A spin-6 Bose gas with collision energies 0, 2, 2, 3, 5, 6, 6: bounds for all particle numbers

N bosons of spin f = 6 share one spatial mode, so each has 13 states. With n_F the number of pairs of total spin F = 0, 2, 4, 6, 8, 10, 12,
H = 2 n₂ + 2 n₄ + 3 n₆ + 5 n₈ + 6 n₁₀ + 6 n₁₂.
Bound the ground-state energy E_N for every N, and the energy per pair e = lim 2E_N/N².

Bounds are rounded outwards (lower ones down, upper ones up), and the certificate's constant and x_F terms down. Gaps and percentages come from the printed numbers.

The energy per pair is linear in the fractions x_F of pairs with each F, and any condensate bounds it from above. In one Zeeman state the x_F are squared Clebsch–Gordan coefficients, and the energies are about 6 for |6⟩, 6 for |5⟩, 5.662 for |4⟩, 5.039 for |3⟩, 4.622 for |2⟩, 4.465 for |1⟩ and 4.266 for |0⟩. The lowest has x = (1/13, 14/143, 252/2431, 400/3553, 350/2717, 15876/96577, 30492/96577). Among all superpositions of two Zeeman states, the following have the two lowest interior minima. The state √p |6⟩ + √(1 − p) |−6⟩ has 6 p² + 6 (1 − p)² + (104654/29393) p(1 − p), which is 228685/58786 ≤ 3.8902 at p = 1/2. The state √p |1⟩ + √(1 − p) |−1⟩ has at most 4.46475 p² + 4.46475 (1 − p)² + 7.49214 p(1 − p), which is at most 4.1055 at p = 1/2. A search over all 13 amplitudes finds nothing below the best of these, so e ≤ 3.8902, with x ≈ (0.07692, 0.24176, 0.14399, 0.03406, 0.00318, 0.00009, 0.50000).

For k = 1, …, 12, the rank-k multipole's square, N + 2 Σ R_k(F) n_F with the 6j symbol R_k(F) = 13{6 6 F; 6 6 k}, isn't negative. So G_k = Σ R_k(F) x_F ≥ −1/(N − 1), which tends to 0. Minimizing over the x_F under such conditions bounds e from below. Start from e ≥ 0 at x₀ = 1, and each time impose the violated one that gains most. Only the closest runners-up are named, and bounds come from the unrounded minima.
1. G₁ = (−42 x₀ − 39 x₂ − 32 x₄ − 21 x₆ − 6 x₈ + 13 x₁₀ + 36 x₁₂)/42 is −1 there. Imposing G₁ ≥ 0 gives e ≥ 3.2307, at x₀ = 6/13 and x₁₂ = 7/13. In its place, G₃ (which was −1.0) would give 1.8837, G₇ (which was −1.0) would give 1.4864 and G₅ (which was −1.0) would give 1.3859.
2. G₇ = (−106590 x₀ + 36822 x₂ − 6935 x₄ − 8145 x₆ + 8145 x₈ + 29425 x₁₀ + 1089 x₁₂)/106590 is −0.456 there. Imposing G₇ ≥ 0 gives e ≥ 3.8482, at x₀ ≈ 0.126, x₂ ≈ 0.349 and x₁₂ ≈ 0.525. In its place, G₉ (which was −0.46) would give 3.7891, G₁₁ (which was −0.46) would give 3.6493 and G₅ (which was −0.41) would give 3.6196.
3. G₃ = (−308 x₀ − 184 x₂ + 19 x₄ + 140 x₆ + 58 x₈ − 132 x₁₀ + 121 x₁₂)/308 is −0.128 there. Imposing G₃ ≥ 0 gives e ≥ 3.8751, at x₀ ≈ 0.0724, x₂ ≈ 0.2307, x₄ ≈ 0.1919 and x₁₂ ≈ 0.5050. In its place, G₁₁ (which was −0.13) would give 3.8713.
4. G₉ = (−9044 x₀ + 4522 x₂ − 3192 x₄ + 1505 x₆ + 2762 x₈ + 349 x₁₀ + 4 x₁₂)/9044 is −0.025 there. Imposing G₉ ≥ 0 gives e ≥ 3.8863, at x₀ ≈ 0.077, x₂ ≈ 0.243, x₄ ≈ 0.143, x₆ ≈ 0.036 and x₁₂ ≈ 0.501. In its place, G₁₀ (which was −0.016) would give 3.8863.
All 12 now hold. As Σ x_F = 1,
2 x₂ + 2 x₄ + 3 x₆ + 5 x₈ + 6 x₁₀ + 6 x₁₂ ≥ 3.8863 + 2.2416 G₁ + 0.71941 G₇ + 0.47019 G₃ + 0.4551 G₉ + 1.15142 x₈ + 1.40522 x₁₀,
so for every N, 3.8863 N(N − 1) − 3.8863 N ≤ 2E_N ≤ (228685/58786) N(N − 1). This certificate is rounded.

Unrounded, the best condensate has, for k ≤ 8, G₁ = 0, G₂ ≈ 0.63, G₃ = 0, G₄ ≈ 0.21, G₅ = 0, G₆ ≈ 0.034, G₇ = 0, G₈ ≈ 0.0024. With its energy rounded up to 3.8902, the excess of 0.0039 over 3.8863 comes from the certificate's terms (multiplier times value in the unrounded state), led by 1.15142·0.00318 for x₈ (94%) and 1.40522·9.32×10⁻⁵ for x₁₀ (3%). The other 3% is rounding.

Any q of the bosons have at least the q-particle ground energy, so that energy per pair also bounds e. It can be taken for the plain H, or after subtracting the best multiples of the G_k.
q | levels | e ≥, plain | e ≥, with G_k | gap | time
2 | 7 | 0.0000 | 3.8863 | 0.48% | 2 ms
3 | 25 | 2.7881 | 3.8866 | 0.44% | 0.2 s
4 | 86 | 2.7881 | 3.8882 | 0.25% | 0.7 s
6 | 676 | 3.2890 | 3.8889 | 0.16% | 3 s
Gaps are shares of 428/91 − 3.8902, the gain over the mean pair energy. So 3.8889 ≤ e ≤ 3.8902, with the lower bound from the row q = 6, whose own certificate isn't printed. With the energy capped at that upper bound, the linear program proves that the optimal condensate has 0.074 ≤ x₀ and a spin per boson, √(42 G₁), of at most 0.26.

At finite N, the bounds on E_N are:
N | ≥ (same certificate) | ≥ (linear program at this N) | ≤ (diagonalization) | ≤ (condensate)
4 | 15.5 | 15.5 | 16.8 | 23.4
5 | 29.1 | 29.1 | 32.9 | 39.0
6 | 46.6 | 46.6 | 49.4 | 58.4
8 | 93.2 | 93.2 | 97.4 | 109.0
9 | 122.4 | 122.4 | 128.6 | 140.1